Ising model on the honeycomb lattice, with J₁, J₂, J₃, J₄, J₆ and h

The infinite honeycomb lattice consists of the integer points (x, y) with x − y not divisible by 3, with metric R² = x² + xy + y². Each site has a spin σ = ±1, and H = Σ J σᵢσⱼ − Σ h σᵢ, counting each pair once, with couplings labelled by symmetry class.

class | R² | example | pairs per site
1 | 1 | (1,0) to (0,1) | 3/2
2 | 3 | (2,0) to (0,1) | 3
3 | 4 | (−1,0) to (1,0) | 3/2
4 | 7 | (−2,0) to (0,1) | 3
6 | 12 | (−2,0) to (0,2) | 3

Bound the ground-state energy per site, E₀, for (J₁, J₂, J₃, J₄, J₆, h) = (6, 2, −1, 1, −1, 13), (6, 1, −3, 2, 4, 26), (3, 1, 1, −1, −1, 9) and (3, 1, 1, 1, 1, 6).

With spatial averages M = ⟨σ⟩ and C = ⟨σᵢσⱼ⟩, the energy per site is E = (3/2)J₁C₁ + 3J₂C₂ + (3/2)J₃C₃ + 3J₄C₄ + 3J₆C₆ − hM. An inequality that holds in every state of a small cluster can be averaged over all the cluster's symmetry images. That makes it a linear constraint on these moments in any configuration, periodic or not. Below, a, b, c, … are the values on a cluster's sites, in order, and brackets give the classes of their pairs. Each step adds a constraint that the last optimum violates, and minimizes E again. The steps were picked from a wider search, with the final certificate known.

For (6, 2, −1, 1, −1, 13), E = −13M + 9C₁ + 6C₂ − (3/2)C₃ + 3C₄ − 3C₆. Term by term, E ≥ −71/2 at the moments (M, C₁, C₂, C₃, C₄, C₆) = (1, −1, −1, 1, −1, 1).
On the pair a (1,0), b (0,1) [in class 1], L₁ = ⟨(1−a)(1−b)⟩ = 1 − 2M + C₁ ≥ 0. It was −2 at the last optimum; now linear programming gives E ≥ −45/2 at (0, −1, −1, 1, −1, 1).
On the equilateral triangle a (2,0), b (0,1), c (1,2) [all pairs in class 2], ⟨(a+b+c)²⟩ = 3 + 6C₂ ≥ 1, as the sum is odd, so L₂ = 1 + 3C₂ ≥ 0. It was −2; now E ≥ −37/2 at (0, −1, −1/3, 1, −1, 1).
On (1,0), (3,1), (0,2) [ac in class 2; ab, bc in 4], (a+b+c)² ≥ 1 gives L₃ = 1 + C₂ + 2C₄ ≥ 0. It was −4/3; now E ≥ −33/2 at (0, −1, −1/3, 1, −1/3, 1).
On (1,0), (2,0), (0,1) [ab, ac in 1; bc in 2], (a+b+c)² ≥ 1 gives L₄ = 1 + 2C₁ + C₂ ≥ 0. It was −4/3; now E ≥ −89/6 at (1/3, −1/3, −1/3, 1, −1/3, 1).
On the parallelogram a (1,0), b (2,0), c (−1,1), d (0,1) [ab, ad, cd in 1; ac, bd in 2; bc in 4], ⟨(a+b+c+d−1)²⟩ = 5 − 8M + 6C₁ + 4C₂ + 2C₄ ≥ 1, so L₅ = 2 − 4M + 3C₁ + 2C₂ + C₄ ≥ 0. It was −4/3; now E ≥ −23/2 at (1, 1, −1/3, 1, −1/3, 1).
On (2,0), (0,1) [in class 2], L₆ = ⟨(1−a)(1−b)⟩ = 1 − 2M + C₂ ≥ 0. It was −4/3; now E ≥ −111/10 at (3/5, 1/5, 1/5, 1, −3/5, 1).
On (−2,0), (0,1) [in class 4], L₇ = ⟨(1−a)(1−b)⟩ = 1 − 2M + C₄ ≥ 0. It was −4/5; now E ≥ −11 at (1/2, 0, 0, 1, 0, 1).
The certificate is E + 11 = (3/8)L₁ + (23/8)L₅ + (1/4)L₆ + (1/8)L₇ + (3/2)(1 − C₃) + 3(1 − C₆), in which no term is negative. From above, a search of periodic cells suggests σ = −1 only at (0,1), (2,1), with periods (2,2), (−2,4) (8-site 2×2 cell). Per cell 6 of 12, 12 of 24, 0 of 12, 12 of 24 and 0 of 24 pairs are antiparallel, which matches the optimum, so E₀ = −11.
Relative to the ordering energy (a uniformly random configuration’s energy minus this one’s), 11, the gap went 223%, 105%, 68%, 50%, 35%, 4.5%, 0.91%, 0, and dropping one constraint reopens it to 4.5% (L₁), 35% (L₅), 1.5% (L₆) or 0.91% (L₇). For general couplings the multipliers are (3J₁ − 18J₂ − 18J₄ + 3h)/8 on L₁, (3J₁ + 6J₂ + 6J₄ − h)/8 on L₅, (6J₂ + h − 3J₁ − 6J₄)/4 on L₆, (18J₄ + h − 3J₁ − 6J₂)/8 on L₇, −3J₃/2 on (1 − C₃) and −3J₆ on (1 − C₆). Varying h alone, the proof holds for 12 ≤ h ≤ 36. Below 12 the structure is beaten by σ = −1 only where x + y ≡ 0 mod 2 (4-site cell), with moments (0, −1/3, −1/3, 1, −1/3, 1). Above 36 it is beaten by σ = +1 everywhere, with moments (1, 1, 1, 1, 1, 1).

For (6, 1, −3, 2, 4, 26), E = −26M + 9C₁ + 3C₂ − (9/2)C₃ + 6C₄ + 12C₆. With L₁ to L₇, E ≥ −59/2 at (1/2, 0, 0, 1, 0, −1).
On (−2,0), (0,2) [in class 6], L₈ = ⟨(1−a)(1−b)⟩ = 1 − 2M + C₆ ≥ 0. It was −1; now E ≥ −57/2 at (0, −1, 1, 1, −1, −1).
On a (0,−2), b (1,0), c (2,0), d (−2,2) [bc in 1; ab, bd in 4; ac, ad, cd in 6], ⟨(a+b+c+d−1)²⟩ = 5 − 8M + 2C₁ + 4C₄ + 6C₆ ≥ 1, so L₉ = 2 − 4M + C₁ + 2C₄ + 3C₆ ≥ 0. It was −4; now E ≥ −37/2 at (1/4, −1/2, 0, 1, 1/2, −1/2).
On the centred triangle a (3,−2), b (−1,0), c (1,0), d (1,2) [ac, bc, cd in 3; ab, ad, bd in 6], ⟨(a+b−c+d−1)²⟩ = 5 − 4M − 6C₃ + 6C₆ ≥ 1, so L₁₀ = 2 − 2M − 3C₃ + 3C₆ ≥ 0. It was −3; now E ≥ −29/2 at (1/2, 0, 0, 1/3, 0, 0).
On a (0,−1), b (1,−1), c (1,0), d (2,0), e (2,1) [ab, bc, cd, de in 1; ac, bd, ce in 2; ad, be in 4; ae in 6], ⟨(a+b+c+d+e−2)²⟩ = 9 − 20M + 8C₁ + 6C₂ + 4C₄ + 2C₆ ≥ 1, so L₁₁ = 4 − 10M + 4C₁ + 3C₂ + 2C₄ + C₆ ≥ 0. It was −1; now E ≥ −14 at (1/4, −1/2, 0, 0, 1/2, −1/2).
On a (1,−1), b (1,0), c (2,0), d (2,1), e (3,1), f (0,2) [ab, bc, cd, de in 1; ac, bd, bf, ce, df in 2; cf in 3; ad, af, be, ef in 4; ae in 6], ⟨(a+b+c+d+e−f−1)²⟩ = 7 − 8M + 8C₁ + 2C₂ − 2C₃ + 2C₆ ≥ 1, so L₁₂ = 3 − 4M + 4C₁ + C₂ − C₃ + C₆ ≥ 0. It was −1/2; now E ≥ −83/6 at (1/3, −1/3, 1/9, 1/9, 1/3, −1/3).
The certificate is E + 83/6 = 2L₁ + (5/18)L₈ + (19/9)L₉ + (25/18)L₁₀ + (8/9)L₁₁ + (1/3)L₁₂. Take σ = −1 only at (0,−1), (2,0), (0,1), (1,3), with periods (3,−3), (3,3) (12-site cell). Per cell 12 of 18, 16 of 36, 8 of 18, 12 of 36 and 24 of 36 pairs are antiparallel, which matches the optimum, so E₀ = −83/6.
Relative to the ordering energy, 83/6, the gap went 113%, 106%, 34%, 4.8%, 1.2%, 0, and dropping one constraint reopens it to 6.4% (L₁), 1.0% (L₈), 52% (L₉), 23% (L₁₀), 4.8% (L₁₁) or 1.2% (L₁₂). As C₂ = 1/9 − (5/3)L₁ + (14/27)L₈ − (7/27)L₉ − (2/27)L₁₀ + (7/27)L₁₁ + (2/9)L₁₂, any configuration within ε of E₀ has 1/9 − (5/6)ε ≤ C₂ ≤ 1/9 + (28/15)ε.

For (3, 1, 1, −1, −1, 9), E = −9M + (9/2)C₁ + 3C₂ + (3/2)C₃ − 3C₄ − 3C₆. With L₁ to L₁₂, E ≥ −13 at (1/3, −1/3, −1/3, −1, 1, 1).
On (−1,0), (1,0) [in class 3], L₁₃ = ⟨(1−a)(1−b)⟩ = 1 − 2M + C₃ ≥ 0. It was −2/3; now E ≥ −12 at (1/3, −1/3, −1/3, −1/3, 1, 1).
On (0,−2), (1,0), (2,0) [bc in 1; ab in 4; ac in 6], (b+c−a)² ≥ 1 gives L₁₄ = 1 + C₁ − C₄ − C₆ ≥ 0. It was −4/3; now E ≥ −8 at (1/3, −1/3, −1/3, −1/3, 1, −1/3).
On the centred triangle a (1,−1), b (1,0), c (2,0), d (0,1) [ab, bc, bd in 1; ac, ad, cd in 2], ⟨(a+b+c+d−1)²⟩ = 5 − 8M + 6C₁ + 6C₂ ≥ 1, so L₁₅ = 2 − 4M + 3C₁ + 3C₂ ≥ 0. It was −4/3; now E ≥ −15/2 at (1/2, 0, 0, 0, 1, 0).
On a (1,0), b (2,0), c (0,1), d (2,1), e (0,2) [ab, ac, bd, ce in 1; ad, ae, bc, de in 2; be, cd in 3], ⟨(a+b+c+d+e−2)²⟩ = 9 − 20M + 8C₁ + 8C₂ + 4C₃ ≥ 1, so L₁₆ = 2 − 5M + 2C₁ + 2C₂ + C₃ ≥ 0. It was −1/2; now E ≥ −36/5 at (3/5, 1/5, 1/5, 1/5, 1, 1/5).
On the regular hexagon a (1,0), b (2,0), c (0,1), d (2,1), e (0,2), f (1,2) [ab, ac, bd, ce, df, ef in 1; ad, ae, bc, bf, cf, de in 2; af, be, cd in 3], ⟨(a+b+c+d+e+f−3)²⟩ = 15 − 36M + 12C₁ + 12C₂ + 6C₃ ≥ 1, so L₁₇ = 7 − 18M + 6C₁ + 6C₂ + 3C₃ ≥ 0. It was −4/5; now E ≥ −7 at (2/3, 1/3, 1/3, 1/3, 1, 1/3).
The certificate is E + 7 = (3/2)L₆ + (3/4)L₁₃ + 3L₁₄ + (1/4)L₁₇. Take σ = −1 only at (1,0), (0,1), with periods (2,2), (−2,4) (8-site 2×2 cell). Per cell 4 of 12, 12 of 24, 6 of 12, 8 of 24 and 0 of 24 pairs are antiparallel, and the moments are (1/2, 1/3, 0, 0, 1/3, 1), so E₀ = −7.
Relative to the ordering energy, 7, the gap went 86%, 71%, 14%, 7.1%, 2.9%, 0, and dropping one constraint reopens it to 14% (L₆), 14% (L₁₃), 47% (L₁₄) or 2.9% (L₁₇). The simpler choice of σ = −1 only where x − y ≡ 1 mod 6 (4-site cell) has moments (1/2, 0, 1/3, 0, 0, 1), so the certificate's nonzero term is L₆ = 1/3, and it lies (3/2)·(1/3) = 1/2 above the lower bound.

For (3, 1, 1, 1, 1, 6), E = −6M + (9/2)C₁ + 3C₂ + (3/2)C₃ + 3C₄ + 3C₆. With L₁ to L₁₇, E ≥ −88/15 at (−1/15, −1/3, −1/3, −1, −1/3, −19/45).
On the sites of L₁₇, ⟨(a+b+c+d+e+f−1)²⟩ = 7 − 12M + 12C₁ + 12C₂ + 6C₃ ≥ 1, so L₁₈ = 1 − 2M + 2C₁ + 2C₂ + C₃ ≥ 0. It was −6/5; now E ≥ −5 at (0, −1, 1, −1, −1, 1/3).
On a (2,−2), b (1,−1), c (−2,0), d (−1,0), e (0,1), f (0,2) [ab, cd, ef in 1; bd, be, de in 2; ad, ae, bc, bf, ce, df in 4; ac, af, cf in 6], ⟨(a+b+c+d+e+f−1)²⟩ = 7 − 12M + 6C₁ + 6C₂ + 12C₄ + 6C₆ ≥ 1, so L₁₉ = 1 − 2M + C₁ + C₂ + 2C₄ + C₆ ≥ 0. It was −2/3; now E ≥ −9/2 at (0, −1, 1, −1, −1/2, 0).
On a (2,−2), b (1,−1), c (−2,0), d (−1,0), e (1,0), f (0,1), g (0,2), add these lines, whose means follow the arrows:
  −(a + b + c + e + f + g) → −6M
  ab + be + cd + ef + fg → 5C₁
  bf → C₂
  −de → −C₃
  ad + af + bc + bg + cf + dg → 6C₄
  2(ac + ag + cg) → 6C₆
Over 2⁷ states the least sum is −5, so L₂₀ = 5 − 6M + 5C₁ + C₂ − C₃ + 6C₄ + 6C₆ ≥ 0. It was −1; now E ≥ −21/5 at (0, −3/5, 3/5, −1, −2/5, −1/5).
On a (3,−2), b (0,−1), c (−1,0), d (1,0), e (0,1), f (2,1), g (1,2), k (−2,3), add:
  −(a + b + c + d + e + f + g + k) → −8M
  bc + fg → 2C₁
  ad + be + cd + dg + ef + ek → 6C₃
  ab + af + ck + gk → 4C₄
  ac + ag + bf + bk + cg + fk → 6C₆
Over 2⁸ states the least sum is −6, so L₂₁ = 3 − 4M + C₁ + 3C₃ + 2C₄ + 3C₆ ≥ 0. It was −2; now E ≥ −19/5 at (1/5, −3/5, 7/15, −1/3, −1/5, −1/15).
The certificate is E + 19/5 = (1/10)L₉ + (6/5)L₁₈ + (3/10)L₁₉ + (3/10)L₂₀ + (1/5)L₂₁. Take σ = −1 only where 10x − y ≡ 1, 4, 8, 13, 17, 22, 26, 29 mod 30 (20-site cell). Per cell 24 of 30, 16 of 60, 20 of 30, 36 of 60 and 32 of 60 pairs are antiparallel, which matches the optimum, so E₀ = −19/5.
Relative to the ordering energy, 19/5, the gap went 54%, 32%, 18%, 11%, 0, and dropping one constraint reopens it to 1.5% (L₉), 18% (L₁₈), 4.7% (L₁₉), 5.3% (L₂₀) or 11% (L₂₁). For general couplings the multipliers are (3J₁ − 12J₂ + 3J₄ − 12J₆ + 2h)/6 on L₁, (36J₂ + 42J₆ + 7h − 21J₁ − 15J₃ − 39J₄)/30 on L₉, (3J₁ + 42J₂ − 33J₄ + 24J₆ − h)/30 on L₁₈, (6J₂ + 21J₄ + 2h − 6J₁ − 18J₆)/10 on L₁₉, (12J₁ − 12J₂ + 3J₄ + 6J₆ − 4h)/30 on L₂₀ and (3J₁ − 18J₂ + 15J₃ + 12J₄ − 6J₆ − h)/30 on L₂₁. Varying h alone, the proof holds for 6 ≤ h ≤ 33/4.

The searches whose results were kept took 1 s.